Making a bootstrap see the offset charge of a Cooper-pair box with Josephson energy −6 cos φ

An island has H = 4(n − g)² + V in units of e²/2C, with V = −6 cos φ and offset charge g = 0.2. The phase has period 2π, and n = −i d/dφ counts Cooper pairs, with no cut-off. Bound the ground energy E₀.

Bounds, including those on ε and the shift, are rounded outwards (lower ones down, upper ones up). Gaps and percentages come from the printed numbers.

The charging energy is 4n² − 1.6n + 0.16. With u = exp(iφ), n − g has the same commutators as n, so squares alone can't prove more than the ground energy at g = 0. But charges are integers, which makes P = n(n − 1) nonnegative.

The bound that ignores the offset is min ε, where ε is the local energy of any exp F at g = 0. Take
  F = 0.7 cos φ
  ∂F = −0.7 sin φ
  ε = −0.98 − 3.2 cos φ + 0.98 cos 2φ
A sum of squares proves ε ≥ −3.27, so E₀ ≥ −3.27. With more harmonics,
  F = 0.95 cos φ − 0.05 cos 2φ
  ε = −1.825 − 1.82 cos φ + 1.005 cos 2φ − 0.38 cos 3φ + 0.02 cos 4φ
Now ε ≥ −3.01, so E₀ ≥ −3.01. On the charge states −1, 0, 1, 2,
  H = [5.76, −3, 0, 0; −3, 0.16, −3, 0; 0, −3, 2.56, −3; 0, 0, −3, 12.96],
and the vector (0.35, 1, 0.63, 0.12) gives E₀ ≤ −2.780.

Level L imposes ⟨O†O⟩ ≥ 0 on products of up to L of V's exponentials, or up to L − 1 and one charge, and ⟨O†PO⟩ ≥ 0 on products of up to L − 1. The duals are checked exactly. The gap is the distance to the best upper bound, relative to the shift E₀(g) − E₀(0) ≈ 0.0166.

L | free moments | lower bound without P | with P | gap | seconds
1 | 5 | −3.245 | −3.245 | 26 | 0.03
2 | 11 | −2.880 | −2.875 | 3.4 | 0.02
3 | 17 | −2.8438 | −2.8272 | 0.57 | 0.04
4 | 23 | −2.8364 | −2.8192 | 0.086 | 0.04
5 | 29 | −2.83476 | −2.81796 | 0.011 | 0.06
6 | 35 | −2.834450 | −2.817790 | 0.0012 | 0.08
7 | 41 | −2.8344007 | −2.8177718 | 1.1×10⁻⁴ | 0.1
8 | 47 | −2.8343932 | −2.81777010 | 1.0×10⁻⁵ | 0.2

A trial state with |n| ≤ 30 gives E₀ ≤ −2.81776993. At g = 0, the last bound without P and a similar trial state put E₀(0) in [−2.8343932, −2.83439188], so the shift lies in [0.01662178, 0.01662327]. At level 2 the heaviest term with P is about 0.59 O†PO, with O ≈ 1 − 0.2u − 0.3u⁻¹, rounded to tenths and without any smaller terms.

kept at level 5 (selected cases) | lower bound | part of the full gain
no P | −2.83476 | 0%
only ⟨P⟩ ≥ 0 | −2.83476 | 0%
⟨O†PO⟩ with up to one exponential | −2.83351 | 7.4%
⟨O†PO⟩ with up to two exponentials | −2.82196 | 76.2%
⟨O†PO⟩ with up to three exponentials | −2.81881 | 94.9%
everything | −2.81796 | 100%

The last optimum without P has ⟨n⟩ = g and ⟨n(n − 1)⟩ = 0.18, so ⟨P⟩ ≥ 0 by itself doesn't exclude it.

As the offset varies:

g | E₀, from level 5 and a trial state
0.1 | [−2.83028, −2.82982]
0.3 | [−2.802665, −2.802628]
0.4 | [−2.7901892, −2.7901818]
0.5 | [−2.7853824, −2.7853796]